Magnetization curves of an Ising model on the breathing pyrochlore lattice, with J₁, J₂ and J₄

The infinite breathing pyrochlore lattice has sites (0,0,0), (2,2,0), (2,0,2), (0,2,2), repeated with periods (5,5,0), (5,0,5) and (0,5,5), with metric R² = x² + y² + z². Each site has a spin σ = ±1, and H = Σ J σᵢσⱼ, counting each pair once, with couplings labelled by symmetry class.

class | R² | example | pairs per site
1 | 8 | (0,0,0) to (2,2,0) | 3/2
2 | 18 | (−3,−3,0) to (0,0,0) | 3/2
4 | 50 | (0,0,0) to (−5,5,0) | 3

Bound the least energy per site E₀ at each magnetization M from 0 to 1, for (J₁, J₂, J₄) = (12, 3, −4), (4, 1, 1), (4, −3, 1) and (−6, 1, 1).

With spatial averages M = ⟨σ⟩ and C = ⟨σᵢσⱼ⟩, the energy per site is E = (3/2)J₁C₁ + (3/2)J₂C₂ + 3J₄C₄. An inequality that holds in every state of a small cluster can be averaged over all the cluster's symmetry images. That makes it a linear constraint on these moments in any configuration, periodic or not. Below, a, b, c, … are the values on a cluster's sites, in order, and brackets give the classes of their pairs. Coexisting domains of two structures attain the chord between their points (M, E). Kanamori's method proves a chord to be E₀ by writing E minus the chord as a sum of nonnegative terms.

For (12, 3, −4), E = 18C₁ + (9/2)C₂ − 12C₄. A search of periodic cells suggests these structures, with moments (M, C₁, C₂, C₄):
I: σ = −1 only where z ≡ 2 mod 5 (4-site cell); (0, −1/3, −1/3, 1); E = −39/2
II: σ = −1 only where x + y ≡ 4 mod 5 (4-site cell); (1/2, 0, 0, 1); E = −12
III: σ = +1 everywhere; (1, 1, 1, 1); E = 21/2

On the regular tetrahedron a (0,−3,−3), b (−3,0,−3), c (−3,−3,0), d (0,0,0) [all pairs in class 2], ⟨(a+b+c+d−1)²⟩ = 5 − 8M + 12C₂ ≥ 1, as the sum is odd, so L₁ = 1 − 2M + 3C₂ ≥ 0.
On the regular tetrahedron a (0,0,0), b (2,2,0), c (2,0,2), d (0,2,2) [all pairs in class 1], ⟨(a+b+c+d−1)²⟩ = 5 − 8M + 12C₁ ≥ 1, so L₂ = 1 − 2M + 3C₁ ≥ 0.
Chord I–II is exact, as E − (15M − 39/2) = (3/2)L₁ + 6L₂ + 12(1 − C₄) ≥ 0.
On (−3,−3,0), (0,0,0) [in class 2], L₃ = ⟨(1−a)(1−b)⟩ = 1 − 2M + C₂ ≥ 0.
On (0,0,0), (2,2,0) [in class 1], L₄ = ⟨(1−a)(1−b)⟩ = 1 − 2M + C₁ ≥ 0.
Chord II–III is exact, as E − (45M − 69/2) = (9/2)L₃ + 18L₄ + 12(1 − C₄) ≥ 0.

So in a field, with energy E − hM, M = 0 for 0 < h < 15, M = 1/2 for 15 < h < 45 and M = 1 for h > 45. A linear program at fixed M also bounds E₀, starting from the range that the one-site moment leaves each term alone (Fréchet's inequalities). The table gives its bound at the M of I and II as larger clusters are admitted, and the worst gap there, relative to the 39/2 by which I beats a random arrangement with the same M, which has E = 0.

M | 0 | 1/2 | gap
each term alone (Fréchet) | −69/2 | −12 | 77%
plus L on ≤ 4 sites | −39/2 | −12 | 0

For (4, 1, 1), E = 6C₁ + (3/2)C₂ + 3C₄. The candidates are:
IV: σ = −1 only where 2x + y ≡ 0, 6, 7, 9 mod 10 (8-site cell); (0, −1/3, −1/3, −1/3); E = −7/2
V: σ = −1 only at (−3,0,−3), (7,0,−3), (5,2,−3), (0,0,0), (−8,2,0), (12,2,0), (5,5,0), (−3,7,0), (0,−8,2), (0,2,2), (0,0,10), (2,0,12), with periods (5,5,10), (−5,10,5), (10,10,−10) (36-site cell); (1/3, −1/9, −1/9, −1/3); E = −11/6
VI: σ = −1 only at (5,2,−3), (0,0,0), (−3,5,2), (2,−3,5), with periods (10,0,0), (0,10,0), (0,0,10) (16-site cell); (1/2, 0, 0, 0); E = 0
III: M = 1, E = 21/2

On (0,0,0), (−5,5,0), (−5,0,5) [all pairs in class 4], (a+b+c)² ≥ 1 gives L₅ = 1 + 3C₄ ≥ 0.
Chord IV–V is exact, as E − (5M − 7/2) = (1/2)L₁ + 2L₂ + L₅ ≥ 0.
On (0,0,0), (−5,5,0) [in class 4], L₆ = ⟨(1−a)(1−b)⟩ = 1 − 2M + C₄ ≥ 0.
Chord V–VI is exact, as E − (11M − 11/2) = (1/2)L₁ + 2L₂ + 3L₆ ≥ 0.
Chord VI–III is exact, as E − (21M − 21/2) = (3/2)L₃ + 6L₄ + 3L₆ ≥ 0.
So M = 0 for 0 < h < 5, M = 1/3 for 5 < h < 11, M = 1/2 for 11 < h < 21 and M = 1 for h > 21. At M = 0 the linear program's bound, with Fréchet's inequalities always kept, drops from −7/2 to −9/2 without L₁, −15/2 without L₂ and −11/2 without L₅. No other single L matters there.

For (4, −3, 1), E = 6C₁ − (9/2)C₂ + 3C₄. The candidates are:
VII: σ = −1 only where y ≡ 0, 7 mod 10 (8-site cell); (0, −1/3, 1, −1/3); E = −15/2
VIII: σ = −1 only at (0,−3,−3), (−3,0,−3), (−3,−3,0), (0,0,0), with periods (10,0,0), (0,10,0), (0,0,10) (16-site cell); (1/2, 0, 1, 0); E = −9/2
III: M = 1, E = 9/2

On a (−3,−3,0), b (0,0,0), c (−8,2,0), d (−5,−3,2), e (−8,0,2), f (0,2,2) [ad, bf, ce in class 1; ab, de in 2; ae, af, bd, cd in a further class 3, with R² = 38; ac, df in 4; bc, be, cf, ef in a further class 6, with R² = 68], ⟨(2a−b+c+2d−e+f−1)²⟩ = 13 − 8M + 4C₁ − 8C₂ + 8C₄ ≥ 1, so L₇ = 3 − 2M + C₁ − 2C₂ + 2C₄ ≥ 0.
Chord VII–VIII is exact, as E − (6M − 15/2) = (3/2)L₂ + (3/2)L₇ + (3/2)(1 − C₂) ≥ 0.
Chord VIII–III is exact, as E − (18M − 27/2) = 6L₄ + 3L₆ + (9/2)(1 − C₂) ≥ 0.
So M = 0 for 0 < h < 6, M = 1/2 for 6 < h < 18 and M = 1 for h > 18. At M = 0 the linear program's bound drops from −15/2 to −21/2 without L₂. No other single L matters there.

For (−6, 1, 1), E = −9C₁ + (3/2)C₂ + 3C₄. The candidates are:
IX: σ = −1 only where y ≡ 0 mod 2 (8-site cell); (0, 1, −1/3, −1/3); E = −21/2
X: σ = −1 only at (0,0,0), (2,2,0), (2,0,2), (0,2,2), with periods (10,0,0), (0,10,0), (0,0,10) (16-site cell); (1/2, 1, 0, 0); E = −9
III: M = 1, E = −9/2

On a (−3,−3,0), b (0,0,0), c (0,2,2), d (−5,−3,2) [bc, da in 1; ab in 2; cd in 4], one of a = b, b = c, c ≠ d, d = a must fail. Their failure rates obey (1 − C₂)/2 + 2(1 − C₁)/2 + (1 + C₄)/2 ≥ 1, or L₈ = 2 − 2C₁ − C₂ + C₄ ≥ 0.
Chord IX–X is exact, as E − (3M − 21/2) = (3/2)L₁ + 3L₈ + 3(1 − C₁) ≥ 0.
Chord X–III is exact, as E − (9M − 27/2) = (3/2)L₃ + 3L₆ + 9(1 − C₁) ≥ 0.
So M = 0 for 0 < h < 3, M = 1/2 for 3 < h < 9 and M = 1 for h > 9. At M = 0 the linear program's bound drops from −21/2 to −23/2 without L₁. No other single L matters there.

The searches whose results were kept took 0.06 s, with candidate clusters and inequalities already listed.